Anharmonic zero-point energy of iodophosphine

In dimensionless normal coordinates q ∈ ℝ⁶, without rotational and Coriolis terms, model iodophosphine (SMILES PI) by H = Σωᵢ(pᵢ² + qᵢ²)/2 + V₃ + V₄ + 4Σqᵢ⁶, with pᵢ = −i∂ᵢ. In cm⁻¹, ω₁ = 2389 (P–H stretch), ω₂ = 2382 (P–H stretch), ω₃ = 1120 (bend), ω₄ = 761 (bend), ω₅ = 743 (bend) and ω₆ = 326 (P–I stretch), and

V₃ = −489q₁²q₂ + 38q₁²q₃ − 345q₁q₄q₅ + 39q₁q₅q₆ − 166q₂³ + 53q₂q₃² + 178q₂q₄² + 179q₂q₅² − 31q₃q₄² + 31q₃q₅² − 20q₄²q₆ − 23(q₄q₅² + q₅²q₆) − 13q₆³,
V₄ = 15(q₁⁴ + q₂⁴) + 88q₁²q₂² − 41q₁²q₃² − 56q₁²q₄² − 53q₁²q₅² − 1.2q₁²q₆² + 217q₁q₂q₄q₅ − 31q₂²q₃² − 57(q₂²q₄² + q₂²q₅²) − 0.93q₃⁴ + 2.4q₃²q₄² + 1.4q₃²q₅² + 7.7q₄⁴ + 36q₄²q₅² + 0.74q₄²q₆² + 8.2q₅⁴ + 1.3q₅²q₆² + 0.75q₆⁴.

These are the leading terms, rounded, of a fit to B3LYP/def2-TZVPP gradients, and the sextic wall is added by hand. Bound the lowest eigenvalue E. All claims are about this model, not about experiment.

Bounds, including any figure marked "at least", are rounded outwards (lower ones down, upper ones up), and the threshold for t is rounded up. Widths and percentages come from the printed numbers.

The wall is needed. Without it, the potential along q = t(0, 0, 1, 0, 0, 0) is 560t² − 0.93t⁴, negative beyond t = 24.6, so a wave packet moved out there has arbitrarily low energy.

The harmonic ground state has energy 3860.5, plus ¾(30 − 0.93 + 7.7 + 8.2 + 0.75) + ¼(88 − 41 − 56 − 53 − 1.2 − 31 − 114 + 2.4 + 1.4 + 36 + 0.74 + 1.3) = −7.3 from V₄ and 45 from the wall. So E ≤ 3898.2. At second order, V₃'s mean slopes lower this by 288.5²/4764 + 19²/2240 + 11.5²/1522 + 41²/652 = 20.297, and its three-quantum states by 19.930 (8.349 from q₁²q₂). The result, 3857.973, is no bound.

For polynomials Wᵢ(q), ‖(∂ᵢ + Wᵢ)ψ‖² ≥ 0 says that pᵢ² ≥ ∂ᵢWᵢ − Wᵢ². So E ≥ L if the potential plus Σωᵢ(∂ᵢWᵢ − Wᵢ²)/2 − L is a sum of squares. A semidefinite program finds W and Gram matrices of sizes 50 and 34, which are then made exact and checked. The slack is the distance from L to the best upper bound, 3857.66, relative to the 40.5 by which the harmonic state lies above that.

terms in Wᵢ | coefficients | L | slack | time
linear | 24 | 2244.1 | 3980% | 1.3 s
linear, and qᵢ², qᵢ³ | 34 | 2827.0 | 2540% | 1.1 s
any quadratic (without qᵢ³) | 92 | 2928.9 | 2290% | 1.2 s
cubic in qᵢ and one other mode | 132 | 3710.1 | 364% | 1.3 s
any cubic | 268 | 3836.4 | 52% | 3.0 s

Ritz's method gives E ≤ 3876.71 with up to 2 quanta (28 states), 3858.18 with up to 4 quanta (210 states), 3857.79 with up to 6 quanta (924 states) and 3857.66 with up to 10 quanta (8008 states).

The last certificate's largest terms are

W₁ ≈ 0.997q₁ − 0.136q₁q₂ − 0.074q₄q₅ + 0.022q₂q₄q₅
W₂ ≈ 0.993q₂ − 0.096 − 0.067q₂² − 0.061q₁²
W₃ ≈ 1.004q₃ + 0.03q₂q₃ − 0.029q₁²q₃ − 0.016q₂²q₃
W₄ ≈ 0.992q₄ − 0.109q₁q₅ + 0.108q₂q₄ + 0.049q₁q₂q₅
W₅ ≈ 0.992q₅ + 0.114q₂q₅ − 0.111q₁q₄ + 0.05q₁q₂q₄
W₆ ≈ 1.027q₆ − 0.084 + 0.035q₆³ − 0.033q₆²

To first order, −489q₁²q₂ calls for 2·(−489)/7160 = −0.14 as the coefficient of q₁q₂ in W₁; the optimum has −0.14. The dual program is a relaxation: it minimizes the energy over moments of q that obey just these inequalities. The next table gives the fall in L when one Wᵢ alone is kept linear, and uncertified moments for linear W / cubic W / the best Ritz state.

mode | loss | ⟨q⟩ | ⟨q²⟩ | ⟨q⁴⟩
1 (2389) | 92 | 0 | 0.847 / 0.518 / 0.510 | 5.91 / 0.78 / 0.77
2 (2382) | 110 | −0.213 / 0.118 / 0.115 | 0.882 / 0.532 / 0.521 | 6.07 / 0.82 / 0.82
3 (1120) | 4.4 | −0.039 / −0.018 / −0.017 | 0.677 / 0.504 / 0.497 | 3.76 / 0.76 / 0.73
4 (761) | 7.4 | 0.032 / 0.014 / 0.014 | 1.398 / 0.498 / 0.487 | 15.81 / 0.76 / 0.69
5 (743) | 7.4 | 0 | 1.391 / 0.497 / 0.486 | 15.88 / 0.76 / 0.69
6 (326) | 5.4 | 0.184 / 0.105 / 0.096 | 0.625 / 0.480 / 0.466 | 0.70 / 0.69 / 0.63

Of the first row's slack, the second row (one-mode terms) removes 36%, and the fourth (those and pairs of modes) 91%. For this model of iodophosphine, 3836.4 ≤ E ≤ 3857.66, a width of 0.55% of E. The harmonic value 3860.5 is too high by at least 2.8, and the second-order one is too high by at least 0.31. With the wall raised from 4, the same methods give [3888, 3931] (width 43) at 12 and [4030, 4114] (width 84) at 40.

Gaps and ratios use the printed bounds unless stated. Intermediate decimals and uncertified values are each rounded from full precision. The final lower bound is the row 'any cubic', and needs its whole certificate, not just the terms printed.